Five strictly correlated electrons in a row of three model atoms

On a continuous line, the density ρ is a sum of normalized peaks, with weights 2 for exp(−2|x|), 1 for exp(−3|x − 6|) and 2 for exp(−1.5|x − 12|). Pairs at distance d repel with w = 1/d − 1/√(d² + 16). V is the least mean repulsion of any plan, a joint distribution of the five positions with density ρ.

Bounds on the repulsion are rounded outwards (lower ones down, upper ones up), but the terms of a sum to the nearest. Gaps come from the printed numbers.

Let N(x) be the mean number to the left of x. For falling, convex w, Seidl's plan is optimal (Colombo, De Pascale and Di Marino): draw t uniformly from (0, 1), and put the electrons where N(x) = t, t + 1, t + 2, t + 3 and t + 4. It keeps the count in every interval as steady as whole numbers allow. Here the electrons' territories meet at x = 0.00, 3.74, 7.85 and 12.00.

To bound its energy, cut t into K equal slices. Since w is convex, a pair's mean repulsion in a slice is at least w at its mean distance (Jensen), and at most the chord of w there, drawn across all distances that the positions' ranges allow (w at the least, if they are unbounded). For K = 5, with the chords from unrounded positions:
t | ranges of the positions | mean positions | repulsion ≥ | ≤
0 to 0.2 | −∞ to −0.80, 0.00 to 0.11, 3.74 to 5.69, 7.85 to 10.93, 12.00 to 12.15 | −1.30, 0.05, 5.36, 10.27, 12.07 | 0.504 + 0.021 + 0.005 + 0.003 + 0.038 + 0.007 + 0.004 + 0.046 + 0.021 + 0.328 ≥ 0.97 | 1.82
0.2 to 0.4 | −0.80 to −0.46, 0.11 to 0.26, 5.69 to 5.93, 10.93 to 11.39, 12.15 to 12.34 | −0.61, 0.18, 5.82, 11.18, 12.24 | 1.021 + 0.023 + 0.004 + 0.004 + 0.033 + 0.005 + 0.004 + 0.037 + 0.024 + 0.702 ≥ 1.85 | 2.08
0.4 to 0.6 | −0.46 to −0.26, 0.26 to 0.46, 5.93 to 6.07, 11.39 to 11.66, 12.34 to 12.61 | −0.350, 0.350, 6.000, 11.533, 12.467 | 1.182 + 0.024 + 0.004 + 0.004 + 0.033 + 0.005 + 0.004 + 0.034 + 0.023 + 0.827 ≥ 2.14 | 2.37
0.6 to 0.8 | −0.26 to −0.11, 0.46 to 0.80, 6.07 to 6.31, 11.66 to 11.85, 12.61 to 13.07 | −0.18, 0.61, 6.18, 11.76, 12.82 | 1.021 + 0.024 + 0.004 + 0.003 + 0.034 + 0.005 + 0.004 + 0.034 + 0.022 + 0.702 ≥ 1.85 | 2.08
0.8 to 1 | −0.11 to 0.00, 0.80 to 3.74, 6.31 to 7.85, 11.85 to 12.00, 13.07 to ∞ | −0.054, 1.302, 6.630, 11.928, 13.740 | 0.501 + 0.021 + 0.004 + 0.003 + 0.038 + 0.006 + 0.004 + 0.038 + 0.018 + 0.324 ≥ 0.95 | 1.73

Averaging over the slices, with the last upper bound standing for V in gap/V:
K | V ≥ | V ≤ | gap/V | time
1 | 1.40 | no bound | – | 0.05 s
2 | 1.40 | 4.41 | 187% | 0.03 s
5 | 1.552 | 2.016 | 29% | 0.04 s
20 | 1.601 | 1.641 | 2.5% | 0.1 s
100 | 1.60655 | 1.60918 | 0.16% | 0.7 s
500 | 1.606912 | 1.607107 | 0.012% | 4 s

The dual certificate is the Kantorovich potential u, whose slope at x is the leftward force from the other electrons when one is at x. With u(−∞) = 0, uncertified and from unrounded positions:
x | ρ | N(x) | the others | u′ | u
−2 | 0.037 | 0.018 | 0.0, 4.9, 9.3, 12.0 | 0.23 | 0.31
−1 | 0.27 | 0.135 | 0.1, 5.6, 10.7, 12.1 | 0.86 | 0.77
1 | 0.27 | 1.865 | −0.1, 6.4, 11.9, 13.3 | −0.84 | 0.80
2 | 0.037 | 1.982 | 0.0, 7.1, 12.0, 14.7 | −0.20 | 0.37
3 | 0.0051 | 1.998 | 0.0, 7.6, 12.0, 16.0 | −0.06 | 0.25
4 | 0.0044 | 2.001 | −3.5, 0.0, 8.0, 12.0 | 0.0001 | 0.23
5 | 0.075 | 2.025 | −1.8, 0.0, 9.5, 12.0 | 0.01 | 0.24
6 | 1.5 | 2.500 | −0.3, 0.3, 11.5, 12.5 | 0.0004 | 0.24
7 | 0.076 | 2.976 | 0.0, 1.9, 12.0, 14.5 | 0.0006 | 0.24
8 | 0.0074 | 3.001 | −3.3, 0.0, 4.1, 12.0 | −0.01 | 0.24
9 | 0.017 | 3.011 | −2.3, 0.0, 4.7, 12.0 | 0.05 | 0.26
10 | 0.075 | 3.050 | −1.5, 0.0, 5.2, 12.0 | 0.19 | 0.37
11 | 0.33 | 3.223 | −0.8, 0.1, 5.7, 12.2 | 0.70 | 0.75
13 | 0.33 | 4.777 | −0.1, 0.7, 6.3, 11.8 | −0.73 | 0.72
14 | 0.075 | 4.950 | 0.0, 1.5, 6.8, 12.0 | −0.23 | 0.30
15 | 0.017 | 4.989 | 0.0, 2.2, 7.2, 12.0 | −0.09 | 0.16

Moving the peaks, with their shapes fixed (K = 200):
centres | V ≥ | V ≤
0, 3, 6 | 2.19131 | 2.19210
0, 4.5, 9 | 1.75312 | 1.75390
0, 9, 18 | 1.51623 | 1.51721
0, 12, 24 | 1.49120 | 1.49221